Delsarte–Yudin and Cohn–Woo three-point bounds for 28 axes on ℝP³ with the Yukawa repulsion exp(−6r)/r

N = 28 undirected axes in ℝ⁴ act as classical particles. Two at an angle θ have the distance r = sin θ. (As unit quaternions they are orientations of a rigid body, and θ is half the rotation angle.) The energy E sums exp(−6r)/r over all 378 pairs, and E₀ is its minimum.

Bounds are rounded outwards (lower ones down, upper ones up). The percentages that pairs and triples leave or close come from the printed bounds, and shares of the slack are rounded so that they add up.

Write exp(−6r)/r as f(t), with t = cos²θ. The zonal polynomials of ℝP³ are P₁ = (4t − 1)/3, P₂ = (16t² − 12t + 1)/5, P₃ = (64t³ − 80t² + 24t − 1)/7, P₄ = (256t⁴ − 448t³ + 240t² − 40t + 1)/9, … By the addition theorem, each structure factor S_k = 1 + (1/14) Σ_pairs P_k(t) is a sum of squares. For h = Σ c_k P_k,
E = 392 c₀ − 14 h(1) + Σ_pairs (f − h) + 14 Σ_(k≥1) c_k S_k,
so E₀ ≥ 392 c₀ − 14 h(1) if h ≤ f and c₁, c₂, … ≥ 0.

Where should h touch f? The uniform moments are ⟨t^j⟩ = 1/4, 1/8, 5/64, 7/128, … If S₁ to S_m vanished, a particle's 27 partners would have Σ t^j = 28⟨t^j⟩ − 1 = 6, 5/2, 19/16, 17/32, … up to j = m. Rule m, the Gauss or Radau quadrature for these sums, puts w partners at each root t of a polynomial. As f's derivatives are nonnegative, its Hermite interpolant there is an h ≤ f. Each has c_k ≥ 0, and proves E₀ ≥ 14 Σ w f. The last column is the rule's own 1 + Σ w P_(m+1)(t), which no real configuration can make negative. All entries are calculated from the unrounded t and w.
m | polynomial | t (w) | f(t) | lower bound | S_(m+1)
1 | 9t − 2 | 2/9 (27) | 0.005708 | 2.15 | −3.7
2 | t(12t − 5) | 0 (12.6), 5/12 (14.4) | 0.002479, 0.01339 | 3.137 | −1.3
3 | 72t² − 39t + 2 | 0.057 (16.57), 0.484 (10.43) | 0.003040, 0.01873 | 3.4394 | 1.2
At m = 4, the rule has a root outside (0, 1). Rule 3 has S₅ = 3.1, S₆ = −1.2, S₇ = 1.5, S₈ = 1.2, S₉ = 1.5. Imposing S_k ≥ 0 up to k = 16 gives 3.4613.

For an explicit h of degree 3, round the nodes to 0.05, 0.05, 0.5, 0.5 (doubled where h is tangent). Calculated unrounded and shown to 6 decimals, f's divided differences are
order 0: 0.00296, 0.00296, 0.020322, 0.020322
order 1: 0.01067, 0.038581, 0.106539
order 2: 0.062024, 0.151019
order 3: 0.197768
h = 0.00296 + 0.01067(t − 0.05) + 0.062024(t − 0.05)² + 0.197768(t − 0.05)²(t − 0.5)
= 0.002335 + 0.014851t − 0.056637t² + 0.197768t³
= 0.014418 + 0.062713 P₁ + 0.059554 P₂ + 0.021631 P₃.
Here f − h = (t − 0.05)²(t − 0.5)² f⁽⁴⁾(ξ)/24 ≥ 0, h(1) = 0.158316 and E₀ ≥ 3.435.

Could real particles follow rule 3? Call its shells A, B. The polynomials ℓ_a = Σ ℓ_ak P_k that are 1 on shell a and 0 on the others are 0.5488 − 1.7566 P₁, 0.4512 + 1.7566 P₁. Sums of their products would be uniform averages, so a pair in shell c, at t, would carry 28 Σ ℓ_ak ℓ_bk P_k(t)/n_k − ℓ_a(1)δ_bc − ℓ_b(1)δ_ac triangles with the other sides a and b, where n_k = 1, 9 counts harmonics. The table uses the unrounded t and ℓ.
ab on c | Gram determinant (best signs) | count
AA on A | 0.855 | 8.383
AB on A | 0.481 | 7.191
BB on A | 0.206 | 3.235
AA on B | 0.481 | 11.432
AB on B | 0.206 | 5.142
BB on B | 0.221 | 4.284
The counts aren't all integers.

For three distinct particles x, y, z let u = x·y, v = x·z, p = y·z − uv and q = (1 − u²)(1 − v²). The zonal polynomials of the azimuths about x become Q₀ = 1, Q₁ = p, Q₂ = (3p² − q)/2, Q₃ = (5p³ − 3pq)/2, Q₄ = (35p⁴ − 30p²q + 3q²)/8, Q₅ = (63p⁵ − 70p³q + 15pq²)/8, … Averaged over triples, for i, j of the parity of k, M_k[i, j] = 26⟨u^i v^j Q_k⟩ + ⟨u^(i+j) (1 − u²)^k⟩ is positive semidefinite, by the same addition theorem, and the Gram determinant requires q ≥ p². A semidefinite program adds this up to total degree D, and interval arithmetic verifies its bound.
D | moments | nearest shells t (w) with w > 0.06, uncertified | lower bound | seconds
12 | 33 | 0 (5.1), 0.1 (12), 0.49 (9.9) | no gain | 0.5
16 | 63 | 0 (4.6), 0.08 (9.9), 0.16 (2.8), 0.49 (8.7), 0.53 (1) | 3.4674 | 0.8
20 | 107 | 6×10⁻⁵ (3.5), 0.04 (7.2), 0.14 (6.7), 0.35 (0.7), 0.5 (8.9) | 3.4862 | 7.6
24 | 168 | …, 0.03 (6.5), 0.11 (5.6), 0.2 (2.8), 0.45 (1), 0.51 (8.2) | 3.4884 | 23

The best of 1000 numerical descents has, numerically, 17 kinds of site, with t from 0 to 0.611. Its verified energy gives 3.4884 ≤ E₀ ≤ 3.5340. Pairs alone leave 2.1% of the upper bound. Triples close 0% of that at D = 12, 8.4% at D = 16, 34.3% at D = 20 and 37.3% at D = 24, leaving 1.3%.

At D = 20 the gain over pairs (uncertified) falls to 88% without M₀, 46% without M₁, 50% without M₂, 20% without M₃, 56% without M₄ and 62% without M₅. It stays above 95% without q ≥ p². These tests don't cover the other constraints. At D = 24, S₁ to S₇ are 0, 0.0031, 0.013, 1.5, 2.1, 0.31, 0.29 in the relaxed optimum (where 0 means under 10⁻⁴) and 0.00068, 0.0079, 0.022, 1.6, 1.8, 0.49, 0.60 in the trial. On the trial, the certificate's slack comes from M₆ (25%), M₄ (19%), M₅ (16%), M₃ (14%), penalized triangles (11%), M₂ (9%) and smaller terms (6%). No pair's slack can exceed the gap, so interval bounds on it show that a ground state has every r ≥ 0.31.